A Jastrow factor for the transverse-field Ising model on a graph of eight sites and eight bonds

Each site has a spin ½ with Pauli matrices X, Y, Z, and a string is a product of these. Enclose the lowest eigenvalue E₀ of
  (a) H = −2Z₁Z₂ − 2Z₂Z₃ − 2Z₂Z₄ − 2Z₃Z₅ − 2Z₄Z₆ − 2Z₅Z₇ − 2Z₆Z₇ − 2Z₆Z₈ − 5X₁ − X₂ − 5X₃ − X₄ − 5X₅ − X₆ − 5X₇ − 5X₈
  (b) H = −Z₁Z₂ − 2Z₂Z₃ − 2Z₂Z₄ − 4Z₃Z₅ − 2Z₄Z₆ − 4Z₅Z₇ − 2Z₆Z₇ − Z₆Z₈ − 5X₁ − 3X₂ − 5X₃ − 4X₄ − 5X₅ − 3X₆ − 5X₇ − 5X₈

Bounds are rounded outwards (lower ones down, upper ones up). Percentages come from the rounded numbers as printed.

(a) Call a bond broken if its ZZ term is positive, and let ψ be the product of a factor x for each broken bond. No off-diagonal element of H is positive, so the least value of Hψ/ψ is a lower bound (Barta). Flipping a spin multiplies ψ by x for each of its bonds that breaks, and by 1/x for each that heals. Divide the size of each ZZ coupling into shares for its first and second site. Then Hψ/ψ is a sum over sites of a field term, the coefficient of X times those factors, and a bond term, the shares of the broken bonds minus those of the others. Each site can be minimized separately. Take
bond | x | shares of its two sites
1–2 | 2/3 | 7/4, 1/4
2–3 | 3/4 | 1/4, 7/4
2–4 | 1/2 | 5/4, 3/4
3–5 | 4/5 | 1, 1
4–6 | 1/2 | 3/4, 5/4
5–7 | 4/5 | 5/4, 3/4
6–7 | 3/4 | 1/4, 7/4
6–8 | 2/3 | 1/4, 7/4
Each line names a site's bonds, and gives its field term plus its bond term for every pattern, in binary order with 1 for broken (00, 01, 10, 11 for two bonds):
  sites 1 (1–2) and 8 (6–8), x = (2/3), shares (7/4): −10/3 − 7/4, −15/2 + 7/4; least −23/4
  site 2 (1–2, 2–3, 2–4), x = (2/3, 3/4, 1/2), shares (1/4, 1/4, 5/4): −1/4 − 7/4, −1 + 3/4, −4/9 − 5/4, −16/9 + 5/4, −9/16 − 5/4, −9/4 + 5/4, −1 − 3/4, −4 + 7/4; least −9/4
  site 3 (2–3, 3–5), x = (3/4, 4/5), shares (7/4, 1): −3 − 11/4, −75/16 − 3/4, −16/3 + 3/4, −25/3 + 11/4; least −23/4
  site 4 (2–4, 4–6), x = (1/2, 1/2), shares (3/4, 3/4): −1/4 − 3/2, −1, −1, −4 + 3/2; least −5/2
  site 5 (3–5, 5–7), x = (4/5, 4/5), shares (1, 5/4): −16/5 − 9/4, −5 + 1/4, −5 − 1/4, −125/16 + 9/4; least −89/16
  site 6 (4–6, 6–7, 6–8), x = (1/2, 3/4, 2/3), shares (5/4, 1/4, 1/4): −1/4 − 7/4, −9/16 − 5/4, −4/9 − 5/4, −1 − 3/4, −1 + 3/4, −9/4 + 5/4, −16/9 + 5/4, −4 + 7/4; least −9/4
  site 7 (5–7, 6–7), x = (4/5, 3/4), shares (3/4, 7/4): −3 − 5/2, −16/3 + 1, −75/16 − 1, −25/3 + 5/2; least −35/6
So E₀ ≥ −23/4 − 9/4 − 23/4 − 5/2 − 89/16 − 9/4 − 35/6 − 23/4 = −1711/48 ≥ −35.6459.

For an upper bound, take these blocks side by side (unnormalized, with Z = 1 on ↑):
  2|↑⟩ + 3|↓⟩ on site 1, with ⟨X₁⟩ = 12/13, ⟨Z₁⟩ = −5/13
  |↑↓⟩ + |↓↑⟩ + 7|↓↓⟩ on sites 2 and 4, with ⟨X₂⟩ = ⟨X₄⟩ = 14/51, ⟨Z₂⟩ = ⟨Z₄⟩ = −49/51, ⟨Z₂Z₄⟩ = 47/51
  3|↑↑⟩ + 3|↑↓⟩ + 4|↓↑⟩ + 6|↓↓⟩ on sites 3 and 5, with ⟨X₃⟩ = 6/7, ⟨Z₃⟩ = −17/35, ⟨X₅⟩ = 33/35, ⟨Z₅⟩ = −2/7, ⟨Z₃Z₅⟩ = 2/7
  |↑↑⟩ + |↑↓⟩ + 4|↓↑⟩ + 6|↓↓⟩ on sites 6 and 8, with ⟨X₆⟩ = ⟨Z₆Z₈⟩ = 10/27, ⟨Z₆⟩ = −25/27, ⟨X₈⟩ = 25/27
  2|↑⟩ + 3|↓⟩ on site 7, with ⟨X₇⟩ = 12/13, ⟨Z₇⟩ = −5/13
A term's mean is the product of its parts' means in the blocks. This gives ⟨H⟩ = −2·(−5/13)·(−49/51) − 2·(−49/51)·(−17/35) − 2·(47/51) − 2·(2/7) − 2·(−49/51)·(−25/27) − 2·(−2/7)·(−5/13) − 2·(−25/27)·(−5/13) − 2·(10/27) − 5·(12/13) − 14/51 − 5·(6/7) − 14/51 − 5·(33/35) − 10/27 − 5·(12/13) − 5·(25/27) ≤ −31.3187.

Hence −35.6459 ≤ E₀ ≤ −31.3187, a gap of 14% of the trial energy's depth below the spectrum's mean (at 0). Numerically (uncertified) E₀ ≈ −31.7376, so the lower bound has 90% of the slack.

(b) Take
bond | x | shares of its two sites
1–2 | 6/7 | 3/4, 1/4
2–3 | 4/5 | 1, 1
2–4 | 3/4 | 3/4, 5/4
3–5 | 3/4 | 9/4, 7/4
4–6 | 3/4 | 5/4, 3/4
5–7 | 3/4 | 7/4, 9/4
6–7 | 4/5 | 1, 1
6–8 | 6/7 | 1/4, 3/4
The site terms are
  sites 1 (1–2) and 8 (6–8), x = (6/7), shares (3/4): −30/7 − 3/4, −35/6 + 3/4; least −61/12
  site 2 (1–2, 2–3, 2–4), x = (6/7, 4/5, 3/4), shares (1/4, 1, 3/4): −54/35 − 2, −96/35 − 1/2, −135/56, −30/7 + 3/2, −21/10 − 3/2, −56/15, −105/32 + 1/2, −35/6 + 2; least −23/6
  site 3 (2–3, 3–5), x = (4/5, 3/4), shares (1, 9/4): −3 − 13/4, −16/3 + 5/4, −75/16 − 5/4, −25/3 + 13/4; least −25/4
  site 4 (2–4, 4–6), x = (3/4, 3/4), shares (5/4, 5/4): −9/4 − 5/2, −4, −4, −64/9 + 5/2; least −19/4
  site 5 (3–5, 5–7), x = (3/4, 3/4), shares (7/4, 7/4): −45/16 − 7/2, −5, −5, −80/9 + 7/2; least −101/16
  site 6 (4–6, 6–7, 6–8), x = (3/4, 4/5, 6/7), shares (3/4, 1, 1/4): −54/35 − 2, −21/10 − 3/2, −135/56, −105/32 + 1/2, −96/35 − 1/2, −56/15, −30/7 + 3/2, −35/6 + 2; least −23/6
  site 7 (5–7, 6–7), x = (3/4, 4/5), shares (9/4, 1): −3 − 13/4, −75/16 − 5/4, −16/3 + 5/4, −25/3 + 13/4; least −25/4
So E₀ ≥ −61/12 − 23/6 − 25/4 − 19/4 − 101/16 − 23/6 − 25/4 − 61/12 = −1987/48 ≥ −41.3959.

For an upper bound, take these blocks side by side:
  |↑⟩ + |↓⟩ on site 1, with ⟨X₁⟩ = 1, ⟨Z₁⟩ = 0
  4|↑↑↑⟩ + 3|↑↑↓⟩ + 2|↑↓↑⟩ + 3|↑↓↓⟩ + 3|↓↑↑⟩ + 2|↓↑↓⟩ + 3|↓↓↑⟩ + 4|↓↓↓⟩ on sites 2, 4 and 6, with ⟨X₂⟩ = ⟨X₆⟩ = 18/19, ⟨Z₂⟩ = ⟨Z₆⟩ = 0, ⟨X₄⟩ = 17/19, ⟨Z₂Z₄⟩ = ⟨Z₄Z₆⟩ = 6/19
  5|↑↑↑⟩ + 3|↑↑↓⟩ + 2|↑↓↑⟩ + 3|↑↓↓⟩ + 3|↓↑↑⟩ + 2|↓↑↓⟩ + 3|↓↓↑⟩ + 5|↓↓↓⟩ on sites 3, 5 and 7, with ⟨X₃⟩ = ⟨X₇⟩ = 42/47, ⟨Z₃⟩ = ⟨Z₇⟩ = 0, ⟨X₅⟩ = 38/47, ⟨Z₃Z₅⟩ = ⟨Z₅Z₇⟩ = 21/47
  |↑⟩ + |↓⟩ on site 8, with ⟨X₈⟩ = 1, ⟨Z₈⟩ = 0
This gives ⟨H⟩ = −2·(6/19) − 4·(21/47) − 2·(6/19) − 4·(21/47) − 5 − 3·(18/19) − 5·(42/47) − 4·(17/19) − 5·(38/47) − 3·(18/19) − 5·(42/47) − 5 ≤ −37.0795.

Hence −41.3959 ≤ E₀ ≤ −37.0795, a gap of 12% of the trial energy's depth below the spectrum's mean (at 0). Numerically E₀ ≈ −37.9174, so the lower bound has 81% of the slack.